An electron in a hard sphere with a cubic field and a rhombic field

In atomic units and without spin, H = ½p² + 20(x⁴ + y⁴ + z⁴ − 3x²y² − 3y²z² − 3z²x²) + 9(x² − y²) in the continuum ball r < 1, with ψ = 0 at its wall. Enclose E, the lowest level with L_z ≡ 0 mod 2, odd parity in y and even parity in z. Levels are counted within that sector.

Bounds are rounded outwards (lower ones and floors down, upper ones up). Gaps come from the printed numbers.

Split off U = 20(x⁴ + y⁴ + z⁴ − 3x²y² − 3y²z² − 3z²x²) + 9(x² − y²), which is at least −40/3 − 9 = −67/3 in the ball. The rest separates, and local energies bound its first levels:
level | orbital (m) | at least | with U = −67/3
1 | 3d (2) | 16.60 | −5.74
2 | 5g (2) | 33.47 | 11.13
3 | 5g (4) | 33.47 | 11.13
4 | 4d (2) | 41.35 | 19.01
5 | 7i (2) | 55.25 | 32.91
6 | 7i (4) | 55.25 | 32.91
7 | 7i (6) | 55.25 | 32.91
8 | 6g (2) | 68.50 | 46.16

Try f = r²(1 − r)Y(2, 2), where Y(ℓ, m) are normalized spherical harmonics with Condon–Shortley signs, taken real and going as sin mφ.
  (x⁴ + y⁴ + z⁴ − 3x²y² − 3y²z² − 3z²x²)Y(2, 2) = r⁴[−(4/21)Y(2, 2) − (20√3/231)Y(4, 2) + (5√10010/2002)Y(6, 6) + (5√182/462)Y(6, 2)], and ⟨r⁴⟩ = 42/143.
  (x² − y²)Y(2, 2) = r²[(2√21/21)Y(4, 4)], and ⟨r²⟩ = 28/55.
With ⟨½p²⟩ = 18, E ≤ 18 − 160/143 ≤ 16.89, and the variance is 127.8. Temple's bound E ≥ ⟨H⟩ − variance/(ρ − ⟨H⟩) needs a floor ρ under level 2 but above ⟨H⟩, and 11.13 is too low.

To raise it, replace U by sU − (67/3)(1 − s), so that every level rises with s. A floor ρ for one level then stays valid at larger s. There, each negative root of (H − ρ)v = μ(H − ρ)²v in a basis gives a floor ρ + 1/μ for one of the levels below (Lehmann). With 168 polynomials, and each s chosen beforehand from their Ritz values:
s | floor used | new floors, from level 1 | seconds, given the matrices
0.5 | 46.16 for level 8 | 4.94, 21.47, 22.67, 29.78, 43.04, 43.96, 44.79 | 0.01
1 | 43.04 for level 5 | 15.46, 31.73, 33.98, 40.50 | 0.009
With ρ = 31.73 as the floor for level 2, the single function f gives about 16.881 − 127.8/14.85, so E ≥ 8.2. Two orthogonal functions, each normalized, do better:
function | row of H | row of H² | coefficient
r²(1 − r)Y(2, 2) | 16.8811, 5.8196 | 412.810, 740.512 | 30
r²(1 − r)(r − 7/10)Y(2, 2) | 5.8196, 47.1020 | 740.512, 3842.290 | −7
That mixture has ⟨H⟩ ≈ 15056.756/949 ≈ 15.86592, ⟨H²⟩ ≈ 248786.17/949 ≈ 262.1561 and variance 10.429, so 15.20 ≤ E ≤ 15.87.

Lehmann's lower bound is Temple's for the best mixture. Here it and Ritz's upper bound use polynomials in r, x, y and z that vanish at the wall, and Δ ≈ 16.3 is the distance to level 2.
degree | functions | Lehmann from 31.73 | Ritz | gap/Δ | seconds, given the matrices
3 | 1 | 8.2 | 16.9 | 0.53 | 0.003
4 | 2 | 15.22 | 15.80 | 0.036 | 0.003
5 | 5 | 15.28 | 15.58 | 0.018 | 0.003
6 | 8 | 15.38 | 15.53 | 0.0092 | 0.003
7 | 14 | 15.411 | 15.481 | 0.0043 | 0.003
9 | 30 | 15.4643 | 15.4680 | 2.3e-4 | 0.004
11 | 55 | 15.46733 | 15.46758 | 1.5e-5 | 0.005
13 | 91 | 15.4675518 | 15.4675592 | 4.5e-7 | 0.007
The first floor, 11.13, is below E itself.

The best function has ⟨x⁴ + y⁴ + z⁴ − 3x²y² − 3y²z² − 3z²x²⟩ ≈ −0.0533 (f has −0.0559) and ⟨x² − y²⟩ ≈ −0.0378 (f has 0), and its largest weights are 0.98768 on Y(2, 2), 0.00905 on Y(4, 4), 0.00197 on Y(4, 2), 7.8e-4 on Y(6, 6) and 4.6e-4 on Y(6, 2) (uncertified).

Scaling the applied fields:
factor | steps in s | level 2's floor before | after | lower | upper
0.1 | 1 | 31.23 | 33.31 | 16.5203 | 16.5204
0.3 | 1 | 26.77 | 32.98 | 16.3252 | 16.3253
0.7 | 2 | 17.83 | 32.28 | 15.8667 | 15.8668
1 | 2 | 11.13 | 31.73 | 15.4675 | 15.4676
1.3 | 3 | 4.43 | 31.15 | 15.0239 | 15.0240